Finite-size gap criteria for a qutrit chain with a matrix-product ground state

On an infinite chain with the states |0⟩, |1⟩, |2⟩, Ω has amplitudes ⋯A(s₁)A(s₂)⋯, where
A(0) = [[1,−2], [1,1]]
A(1) = [[1,2], [0,1]]
A(2) = [[1,0], [−1,−2]]
In H = Σhᵢ, each h projects 2 adjacent sites on the kernel of their density matrix in Ω. Bound the bulk gap Δ.

All bounds are rounded outwards (lower ones down, upper ones up). The percentage width comes from the printed bounds, as does the percentage after “at least”, which is rounded down.

The entries of A(s₁)A(s₂) give the 2-site states that occur in Ω:
(1,1): −|00⟩ + |01⟩ + 3|02⟩ + 3|10⟩ + |11⟩ − |12⟩ + |20⟩ + |21⟩ + |22⟩
(1,2): −4|00⟩ + 4|02⟩ + 4|11⟩ − 4|12⟩ − 2|20⟩ + 2|21⟩
(2,1): 2|00⟩ + |01⟩ + |10⟩ − |12⟩ − 3|20⟩ − |21⟩ + |22⟩
(2,2): −|00⟩ + 3|01⟩ − 2|02⟩ + |10⟩ + |11⟩ − 2|12⟩ − 4|21⟩ + 4|22⟩
They span 4 of 9 dimensions. Products of length 2 span all 2×2 matrices and 3 sites have exactly 4 zero-energy states. So on any longer stretch those differ only by their end indices, and Ω is the infinite chain's only one. The range of h is the orthogonal complement, spanned by these vectors:
|02⟩ − |10⟩ − |11⟩ + |22⟩
|00⟩ + |01⟩ − |10⟩ − |11⟩ − 2|12⟩ + |20⟩ + |21⟩
|01⟩ + 2|02⟩ − |10⟩ + |12⟩ − 2|21⟩ − |22⟩
2|00⟩ − |01⟩ − |10⟩ + 2|11⟩ + |20⟩ + |21⟩ + 2|22⟩
2|00⟩ − 5|01⟩ + |10⟩ − 4|12⟩ + 2|20⟩ − 2|21⟩

H² is H plus anticommutators, and only those of overlapping terms can be negative. Projectors obey {h₁,h₂} ≥ −c(h₁ + h₂), where c² is the largest eigenvalue x < 1 of h₁h₂. Its distinct blocks with such an x above 0:
On the 27 states connected to |000⟩ h₁ and h₂ have ranks 15 and 15; x = 0.548
So c ≤ 0.741: H² ≥ (1 − 2c)H has coefficient −0.482 and fails.

Finite-size criteria. Let εₘ be the least nonzero level of m consecutive terms. Here ε₅ ≥ 0.2528, so for weights wⱼ the translates of (Σwⱼhⱼ)² sum to at least ε₅(Σwⱼ)²H/5, by Cauchy–Schwarz. That sum counts the products of terms n apart with weight qₙ = Σwⱼwⱼ₊ₙ. Compared with q₁H², it lacks only products of commuting terms, which are ≥ 0, and h² = h bounds its excess.
Knabe's flat weights: w = (1, 1, 1, 1, 1), q = (5, 4, 3, 2, 1), so 4H² + H ≥ (5²/5)·0.2528H, and Δ ≥ 0.066.
Gosset and Mozgunov's j(m + 1 − j): w = (5, 8, 9, 8, 5), q = (259, 224, 154, 80, 25), so 224H² + 35H ≥ (35²/5)·0.2528H, and Δ ≥ 0.120.

The transfer map E(X) = ΣA(s)XA(s)ᵀ is [[3,0,0,8], [0,0,−2,0], [0,−2,0,0], [2,3,3,6]] on X₁₁,X₁₂,X₂₁,X₂₂. From (x + 2)(x − 2)(x² − 9x + 2) = 0 its top eigenvalue is λ = (9 + √73)/2, with left eigenvector L = [[1,0.8038], [0.8038,2.886]] and right R = diag(1, 0.7215). The next in modulus is 2, so the correlation length is 0.676.

One site has density matrix [[0.301,0.0370,−0.138], [0.0370,0.307,−0.233], [−0.138,−0.233,0.392]]. A single mode Σₓe^(ikx)(Oₓ − ⟨O⟩)Ω is orthogonal to Ω, so Δ is at most its energy f/S, where f and S are the Fourier sums over all x of ⟨O₀†HOₓ⟩ and of the connected Cₓ = ⟨O₀†Oₓ⟩. Cₓ and S come from unrounded values:
O | ⟨O⟩ | C₀, C₁, C₂ | f | k | S | Δ ≤
|0⟩⟨0| | 0.301 | 0.210, 0.0257, 0.00378 | 0.263 + 0.0200 cos k | 0 | 0.268 | 1.06
|0⟩⟨1| | 0.0370 | 0.305, 0.0633, 0.00976 | 0.1884 + 0.04383 cos k | 0 | 0.4627 | 0.502
|0⟩⟨2| | −0.138 | 0.373, −0.0514, 0.0166 | 0.3766 − 0.02726 cos k | π | 0.5172 | 0.781
|1⟩⟨0| | 0.0370 | 0.300, 0.0633, 0.00976 | 0.3787 + 0.07666 cos k | 0 | 0.4573 | 0.996
|1⟩⟨1| | 0.307 | 0.213, −0.0127, 0.00742 | 0.3166 + 0.01087 cos k | π | 0.2570 | 1.19
|1⟩⟨2| | −0.233 | 0.338, 0.0291, 0.0182 | 0.461 + 0.0610 cos k | 0 | 0.427 | 1.23
|2⟩⟨0| | −0.138 | 0.282, −0.0514, 0.0166 | 0.3063 − 0.04447 cos k | π | 0.4260 | 0.824
|2⟩⟨1| | −0.233 | 0.252, 0.0291, 0.0182 | 0.2835 − 0.02057 cos k | 0 | 0.3416 | 0.770
|2⟩⟨2| | 0.392 | 0.238, 0.00971, −0.00140 | 0.339 + 0.0295 cos k | 2π/3 | 0.231 | 1.41
Optimizing a plane wave of one tensor B that replaces the A's on 1, 2, 3, 4, 5 sites (8, 24, 72, 216, 648 parameters, 2 s) gives Δ ≤ 0.2483, 0.23950, 0.23917, 0.23915, 0.23915 at k = π.

The lower bounds from each length follow. A semidefinite program also finds a γ for which H² − γH splits into positive m-term pieces and positive distant products, so Δ ≥ γ.
m | largest matrix | εₘ ≥ | Knabe | Gosset–Mozgunov | unknowns in the program | γ | seconds
2 | 27 | 0.2598 | none | none | 15 | 0.0723 | 0.01
3 | 81 | 0.2582 | none | none | 276 | 0.2321 | 0.09
4 | 243 | 0.2526 | 0.00346 | 0.0626 | 3003 | 0.23876 | 6
5 | 729 | 0.2528 | 0.066 | 0.120 | – | not run | 0.3

So 0.23876 ≤ Δ ≤ 0.23915, a width of 0.16% of the upper bound. The level ε₅ exceeds Δ by at least 5.7%.

Multiplying A(1) by t and rebuilding h gives these brackets, from γ on 3 terms and B on 4 sites:
t | correlation length | Δ
1/3 | 0.924 | 0.0274 to 0.0338
1/2 | 0.789 | 0.0658 to 0.0767
1 | 0.676 | 0.232 to 0.240
2 | 0.850 | 0.264 to 0.266
3 | 1.01 | 0.146 to 0.148
So t = 2 has a larger gap than t = 1, despite its longer correlation length.